6 repelling beads joined by 7 springs

Classical beads a to f move in a plane. Each of the springs ab, ae, bc, cd, ce, cf, de has the energy r²/2, and each of the 15 pairs of beads adds 1/r², r being their distance. Springs can cross. Enclose the lowest energy E₀.

Bounds are rounded outwards (lower ones down, upper ones up), the best c down, and energies in other dimensions up. Gaps come from the printed bounds.

For any w > 0, 1/r² ≥ m(w) − wr²/2 with m = √(2w), and equality at w = 2/r⁴. Giving each pair a weight w leaves Σ m(w) plus a quadratic form in the positions, with the matrix Ω = L − L(w), where L is the springs' graph Laplacian and L(w) that of the weights. So Ω ⪰ 0 proves E₀ ≥ Σ m(w).

Equal weights. The degrees are 2, 2, 4, 2, 3, 1, and det(λ − L) = λ(λ⁵ − 14λ⁴ + 72λ³ − 168λ² + 176λ − 66). Its lowest nonzero root, 0.8817, must cover the eigenvalue 6w of L(w), so w = 0.1469 (rounded down) and E₀ ≥ 8.13.

Paths. There are 7, 7, 1 pairs at graph distances D = 1, 2, 3. Try w = c/D⁴. By Cauchy–Schwarz a pair's r² is at most D times the sum of r² along a shortest path, so it loads each spring there by c/D³, shared equally among such paths. The loads, divided by c, are
cf: 1 + 3/8 + 1/27 = 1.412
bc: 1 + 3/8 + (1/2)/27 = 1.3935
ae ce: 1 + 2/8 + (1/2)/27 = 1.2685
cd: 1 + 2/8 = 1.25
ab: 1 + 1/8 + (1/2)/27 = 1.1435
de: 1 + 1/8 = 1.125
Loads up to 1 keep Ω ⪰ 0, so c ≈ 0.7082. The unrounded c gives m ≈ 1.1901, 0.2975, 0.1322 and E₀ ≥ 10.54. Testing Ω directly allows c = 0.783, for 11.08.

Free weights. E is convex in the Gram matrix of the beads, so its minimum in 5 dimensions is easy to find, and its unrounded distances give the best w, here rounded down.
pairs | D | r | w | m
ab | 1 | 1.256 | 0.802 | 1.26649
ae | 1 | 1.287 | 0.728 | 1.20665
bc | 1 | 1.361 | 0.582 | 1.07889
cd | 1 | 1.285 | 0.732 | 1.20996
ce | 1 | 1.298 | 0.704 | 1.18659
cf | 1 | 1.331 | 0.637 | 1.12872
de | 1 | 1.203 | 0.954 | 1.38130
ac | 2 | 1.956 | 0.136 | 0.52154
ad | 2 | 2.453 | 0.0552 | 0.33226
bd | 2 | 2.452 | 0.0552 | 0.33226
be | 2 | 1.715 | 0.231 | 0.67971
bf | 2 | 2.233 | 0.0804 | 0.40100
df | 2 | 2.170 | 0.0901 | 0.42450
ef | 2 | 2.613 | 0.0428 | 0.29257
af | 3 | 3.191 | 0.0192 | 0.19596
Ω has the diagonal 0.26, 0.249, 1.209, 0.114, 0.34, 0.131, and exact elimination finds only the positive pivots 0.260, 0.1, 0.134, 0.004, 0.001. So E₀ ≥ 11.6384. Weights of 14 digits (<0.01 s) give 11.644301, and with the best of 150 descents in 2D,
11.644301 ≤ E₀ ≤ 11.644302.

Relative to the upper bound, the gap is 30% with equal weights, 9.5% with paths, 4.8% with the best c and under 0.0001% with free weights. The relaxed optimum spans 2 dimensions (numerically), with Σx² = 6.11, 3.42 along its principal axes. In 1D the best found is 15.535.